The electron repulsion of trans-FNNF from energy bounds alone

FNNF is a chain F–N–N–F with dihedral angle τ (0° is cis), with its middle bond along z, lying in the yz plane when planar. It has F–N = 1.37 Å, N–N = 1.22 Å, ∠FNN = 106° and τ = 180°. Ĥ is the Coulomb Hamiltonian of 24 electrons (8 more are frozen) in 14 orbitals: 3ag² 3bu² 4ag² 4bu² 5ag² 5bu² 1au² 1bg² 6ag² 6bu² 2au² 7ag² of Hartree–Fock (RHF) in cc-pVDZ, and the lowest 2 of the 4 virtual combinations closest to the STO-3G space. Its rounded integrals define a finite-basis problem, not the continuum one. Energies are in mEh, with totals counted from E(RHF) = −307.599 Eh. The Fock levels are 3ag −1725 (68% on F), 3bu −1685 (85% on F), 4ag −1392 (71% on N), 4bu −955 (53% on N), 5ag −816 (59% on F), 5bu −803 (55% on F), 1au −781 (63% on F), 1bg −729 (96% on F), 6ag −690 (91% on F), 6bu −645 (63% on F), 2au −546 (64% on N), 7ag −544 (78% on N), 2bg 124 (96% on N) and 7bu 250 (52% on N). Percentages are uncertified weights of orbitals on sets of like atoms and, below, of vectors in excitations i → a of the RHF determinant (only the largest are listed).

ψ is the lowest of 857 ¹Ag states (in C₂h), and A is the electron repulsion, Σ1/r_ij over pairs of the 24 active electrons (in Eh). Operators are projected on these states. Enclose ⟨A⟩ in ψ from the concavity of the lowest energy of Ĥ + λA, using a sharp floor under the second level and these trial states, found anew at each λ in fixed orbitals: Ritz vectors in the Hartree–Fock determinant's Krylov spaces. Bounds are rounded outwards. Widths are taken from the printed bounds; other table entries, intermediate steps and diagnostics use unrounded values.

As exceptions, the worked example's bounds on ⟨A⟩, its δ, each λ* and ratios quoted in the text come from the printed numbers. The Ritz bound U is rounded up, and Temple's L down.

The RHF value is 108. A's spectrum lies between A₋ = 105.87 and A₊ = 114.27. With ψ as a trial state, the lowest ¹Ag level of Ĥ + λ(A − 108.21) obeys E₀(λ) ≤ E₀(0) + λ(⟨A⟩ − 108.21). So ⟨A⟩ is enclosed by a Ritz bound U ≥ E₀(0) and Temple's L = E − σ²/(β − E) ≤ E₀(±λ), where E and σ are a trial state's mean energy and spread. β is the second level (at λ = 0, 69% 6bu → 7bu) rounded down, and is proved by an untimed Cholesky factorization after lifting the lowest state. λ is in mEh per Eh.

Krylov 4 (4 functions) has U = −74.26. At λ = 100, L = −88.521 − 70.282²/(398 + 88.521) ≈ −98.68, so ⟨A⟩ ≥ 108.21 + (−98.68 + 74.26)/100 ≈ 107.96. At λ = −100, L = −67.947 − 57.901²/(294 + 67.947) ≈ −77.21, so ⟨A⟩ ≤ 108.21 + (−74.26 + 77.21)/100 ≈ 108.24.
λ | E | σ | β | L | ⟨A⟩
−500 | −146.23 | 125 | −418 | none | –
−200 | −70.66 | 61.5 | 174 | −86.14 | ≤ 108.27
−100 | −67.95 | 57.9 | 294 | −77.21 | ≤ 108.24
−50 | −70.05 | 59.0 | 342 | −78.51 | ≤ 108.30
−20 | −72.34 | 60.5 | 368 | −80.64 | ≤ 108.53
0 | −74.27 | 61.7 | 383 | −82.60 | –
20 | −76.52 | 63.1 | 395 | −84.97 | ≥ 107.67
50 | −80.47 | 65.5 | 400 | −89.41 | ≥ 107.90
100 | −88.52 | 70.3 | 398 | −98.68 | ≥ 107.96
200 | −109.72 | 81.8 | 386 | −123.22 | ≥ 107.96
500 | −206.86 | 126 | 247 | −241.85 | ≥ 107.87

Summed over excited states, the uncertified curvature −E₀″(0) is χ = 2×0.175²/486 (69% 1bg → 2bg) + 2×0.366²/1474 (24% 3bu → 7bu) + 2×0.206²/1491 (37% 1au 1bg 2au → 2bg 7bu²) + 2×0.256²/1510 (12% 3bu → 7bu) + … ≈ 0.000830. If the uncertainty δ = U − L(0) = 8.34 and χ stayed constant, ±λ would give a width of 2δ/λ + χλ, which is least, 0.24, at λ* = √(16.68/0.000830) ≈ 140. Of the actual 0.28, rounding aside, about 57% comes from the errors of L, 30% from curvature and the rest from the error of U. Upper bounds E cannot replace L: doing so at λ = ±5 would claim [108.10342, 108.10739], and miss the true 108.10255.

For each trial space, trying round λ in a range set by λ*, the excitation gap and A's spread, and with the width in units of 0.104, the distance from RHF's 108.207 to the uncertified true 108.103:
trial | dimension | ms each | δ | λ* | best λ tried | lower | upper | width
RHF | 1 | <0.1 | 260 | 790 | ±200 | 106.0 | 110.7 | 45
Krylov 2 | 2 | 1 | 66 | 400 | ±200 | 107.6 | 108.8 | 12
Krylov 4 | 4 | 2 | 8.3 | 140 | ±100 | 107.96 | 108.24 | 2.7
Krylov 6 | 6 | 3 | 0.69 | 41 | ±50 | 108.067 | 108.138 | 0.68
Krylov 8 | 8 | 4 | 0.077 | 14 | ±10 | 108.090 | 108.115 | 0.24
Krylov 12 | 12 | 5 | 0.0017 | 2.0 | ±2 | 108.1008 | 108.1043 | 0.034

From Krylov 4 to Krylov 12, δ shrinks 4900-fold and the width 80-fold. The RHF value, 108.20665, is first excluded by Krylov 6, and Krylov 12 proves that correlation in this space lowers ⟨A⟩ by 0.1023 to 0.1059 Eh.

Varying N–N, with new orbitals, Krylov 12 gives:
N–N | RHF value | β − U | δ | λ | lower | upper
1.10 Å | 110.09 | 431 | 0.0012 | ±2 | 109.9969 | 110.0000
1.22 Å | 108.21 | 459 | 0.0017 | ±2 | 108.1008 | 108.1043
1.30 Å | 107.05 | 424 | 0.0019 | ±2 | 106.9424 | 106.9462
1.50 Å | 104.47 | 324 | 0.0061 | ±2 | 104.3663 | 104.3754

So ⟨A⟩ falls at each step from 1.10 Å to 1.50 Å.